Torsional levels of nitrous acid

Let φ be the O–N–O–H dihedral angle of nitrous acid (SMILES O=NO). In cm⁻¹, on 2π-periodic functions,

H = −(d/dφ)F(d/dφ) + V, F = 23.2 + 1.6 cos φ,
V = 2081 + 160 cos φ − 2025 cos 2φ − 104 cos 3φ.

V was fitted to CCSD(T)/def2-TZVPP energies along a relaxed scan (rms error 10 cm⁻¹), and F to the inverse reduced moment of inertia; the rounded numbers define H. Let E₀ < E₁ < … be the levels whose states are even in φ. Bound the ground level E₀ and the spacings above it, and find what they prove about the shape of nitrous acid. All claims are about this model, not about experiment.

Bounds, including derived ones, the tabulated min U and any figure marked "at least", are rounded outwards (lower ones down, upper ones up). Percentages come from the printed numbers.

Between 0° and 180°, V peaks at 87° (4119.7). The well at 0° has V = 112.00 and V″ = 8876.0, so its harmonic quantum is √(2·24.800·8876.0) = 663.51 and its harmonic ground level 443.76. The well at 180° has V = 0.00 and V″ = 7324.0, so its harmonic quantum is √(2·21.600·7324.0) = 562.49 and its harmonic ground level 281.25.

For any S(φ), Barta's inequality with exp S gives E₀ ≥ min U, where U = V − (FS′)′ − FS′². A cosine series S makes U a polynomial in cos φ, whose minimum is checked by Sturm's theorem.

S = −2.4 cos φ gives U ≈ 2014 + 102 cos φ − 1962 cos 2φ − 102 cos 3φ, with the minima 52 at 0° and 52 at 180°.

S = −3.15 cos φ + 2.38 cos 2φ gives a U with the minima 269.98 at 0° and 269.13 at 168°.

S = −6.8295 cos φ + 2.43507 cos 2φ + 0.416 cos 3φ gives a U with the minima 277.039 at 0°, 277.039 at 161° and 277.037 at 180°.

cosines in S | best min U found | distance to the upper bound 277.274102, relative to the zero-point energy 277 | time
1 | 51.8 | 81% | 60 ms
2 | 269.1 | 3.0% | 90 ms
3 | 277.03 | 0.088% | 100 ms
4 | 277.2646 | 0.0034% | 200 ms
6 | 277.274063 | 1.4×10⁻⁵% | 400 ms

Excited levels need another argument. Keep cos mφ for m ≤ M. Within the omitted waves H ≥ 21.6m², and only the first 3 of them couple back, so a finite matrix bounds every level from below. That floor passes E₁ only from m ≈ √(435.9/21.6) = 4.5. The upper ends are Ritz values, and the results after this table use M = 24. Rows that would repeat the one above are left out.

M | E₀ | E₁ | time
4 | [−129, 375] | [73, 567] | 4 ms
8 | [273.5, 279.5] | [430.6, 438.5] | 6 ms
12 | [277.2701, 277.2802] | [435.927, 435.942] | 6 ms
16 | [277.274100, 277.274104] | [435.933796, 435.933803] | 9 ms
20 | [277.274101, 277.274102] | [435.933798, 435.933799] | 10 ms

In this table Barta's bound with 4 cosines is passed at M = 12. The lowest harmonic level, 281.25, is too high by at least 3.9.

With E₁ in [435.933798, 435.933799], the spacing E₁ − E₀ is 158.65 to 158.66. The same truncation works in the other sector, where the bounds are subtracted before rounding. Among sin mφ, the lowest level is 544.61 to 544.62 above E₀. E₀ is about 3842.4 below the lowest peak, at 87°.

Which levels belong to the well at 0°? A Ritz vector's residual, over the certified distance to the neighbouring levels, bounds the error in any probability (Davis–Kahan), here by 2×10⁻⁷. The weights from 0° to 87°, with its symmetric images, are:

level | energy | weight
E₀ | [277.274101, 277.274102] | ≤ 0.001
E₁ | [435.933798, 435.933799] | ≥ 0.999

So E₁ is the first of these levels to lie mostly in that range, and it is below the well's rim, 4119.7. That conformer of nitrous acid is 158.65 to 158.66 cm⁻¹ above the ground level. Against the well at 180°, the minima alone would say 112.00, and the harmonic levels 162.51.

Gaps and ratios use the printed bounds unless stated. Intermediate decimals and uncertified values are each rounded from full precision.